Energy bounds for the spin-½ Ising–Heisenberg chain with copper-mean bonds

An infinite chain has spins Sₙ of length ½ (ħ = 1). A bond of type A adds SᶻₙSᶻₙ₊₁ to H, and one of type B adds 0.5 Sₙ·Sₙ₊₁. The letters are those of the infinite word that A → ABB, B → A generates. Bound the ground-state energy per site, e.

Bounds are rounded outwards (lower ones down, upper ones up). Gaps come from the printed bounds.

The word begins ABBAAABBABBABBAAABBAAABB. The letter counts transform by [[1, 1], [2, 0]], with leading eigenvalue 2, so A and B have frequencies 1/2 and 1/2. Counting longer words in the substituted ones gives theirs likewise. Share each term equally among the windows of three spins that hold it. H is the sum of the windows' operators, so e is at least the mean of their lowest levels.

bonds | frequency | operator | lowest level
AA | 1/4 | 0.5 Sᶻ₁Sᶻ₂ + 0.5 Sᶻ₂Sᶻ₃ | −0.25
AB | 1/4 | 0.5 Sᶻ₁Sᶻ₂ + 0.25 S₂·S₃ | −(1 + 2√2)/16 ≈ −0.2393
BA | 1/4 | 0.25 S₁·S₂ + 0.5 Sᶻ₂Sᶻ₃ | −(1 + 2√2)/16 ≈ −0.2393
BB | 1/4 | 0.25 S₁·S₂ + 0.25 S₂·S₃ | −0.25

So e ≥ −0.2447.

On four spins equal shares give −0.2430. Shares may depend on the word, if they still add up along the chain. These optimized and rounded ones do better:

bonds | frequency | operator | lowest level
AAA | 1/8 | Sᶻ₂Sᶻ₃ | −0.25
AAB | 1/8 | 0.55 Sᶻ₂Sᶻ₃ + 0.05 S₃·S₄ | −(1 + 5√5)/80 ≈ −0.1523
ABB | 1/4 | 0.45 Sᶻ₁Sᶻ₂ + 0.3 S₂·S₃ + 0.15 S₃·S₄ | −0.3079
BAA | 1/8 | 0.05 S₁·S₂ + 0.55 Sᶻ₂Sᶻ₃ | −(1 + 5√5)/80 ≈ −0.1523
BAB | 1/8 | 0.05 S₁·S₂ + 0.1 Sᶻ₂Sᶻ₃ + 0.05 S₃·S₄ | −(1 + √5)/40 ≈ −0.0809
BBA | 1/4 | 0.15 S₁·S₂ + 0.3 S₂·S₃ + 0.45 Sᶻ₃Sᶻ₄ | −0.3079

So e ≥ −0.2334.

On five spins equal shares give −0.2361. These optimized and rounded ones do better:

bonds | frequency | operator | lowest level
AAAB | 1/8 | 0.4 Sᶻ₂Sᶻ₃ | −0.1
AABB | 1/8 | 0.1 Sᶻ₁Sᶻ₂ + Sᶻ₂Sᶻ₃ + 0.35 S₃·S₄ + 0.15 S₄·S₅ | −(27 + √113)/80 ≈ −0.4704
ABBA | 1/4 | 0 | 0
BAAA | 1/8 | 0.4 Sᶻ₃Sᶻ₄ | −0.1
BABB | 1/8 | 0.05 S₁·S₂ + 0.5 Sᶻ₂Sᶻ₃ + 0.3 S₃·S₄ + 0.15 S₄·S₅ | −0.3359
BBAA | 1/8 | 0.15 S₁·S₂ + 0.35 S₂·S₃ + Sᶻ₃Sᶻ₄ + 0.1 Sᶻ₄Sᶻ₅ | −(27 + √113)/80 ≈ −0.4704
BBAB | 1/8 | 0.15 S₁·S₂ + 0.3 S₂·S₃ + 0.5 Sᶻ₃Sᶻ₄ + 0.05 S₄·S₅ | −0.3359

So e ≥ −0.2266.

From above, cut the chain into blocks in symmetrized ground states, so that cut bonds average to zero. For example, open blocks have ground energies −0.250 for A, −0.375 for B, −0.750 for AAA, −0.729 for AAB, −0.703 for ABB and −0.809 for BAB. Optimized cuts give e ≤ −0.156 for blocks of up to 2 spins, −0.186 for 4, −0.196 for 6, −0.203 for 8, −0.207 for 10, −0.210 for 12 and −0.212 for 14. With up to six, the main blocks are AAABB (28% of the spins), BBAAA (14%) and BAAAB (14%). After 10 substitutions A and B become blocks of 1365 and 683 spins that tile the chain with the frequencies of A and B. On them, matrix-product states of bond dimension 16 have energies of at most −305.46 and −152.78, so the mean energy over the mean length gives e ≤ −0.22375.

In the optimized lower bounds below, each window may pass to the next any operator on their common spins, which can beat the shares printed above. A gap is the distance to −0.22375, as a fraction of |e| ≈ 0.22375.

spins | words | equal shares | gap | optimized | gap | time
3 | 4 | −0.2447 | 9.4% | −0.2447 | 9.4% | 0.1 s
4 | 6 | −0.2430 | 8.6% | −0.2292 | 2.4% | 0.4 s
5 | 7 | −0.2361 | 5.5% | −0.22405 | 0.13% | 0.6 s
6 | 8 | −0.234 | 4.6% | −0.22400 | 0.11% | 1 s
7 | 10 | −0.2323 | 3.8% | −0.22396 | 0.094% | 13 s

Hence −0.22396 ≤ e ≤ −0.22375. The lower bound comes from the optimized windows of seven spins in this table, by a separate certificate that is not printed.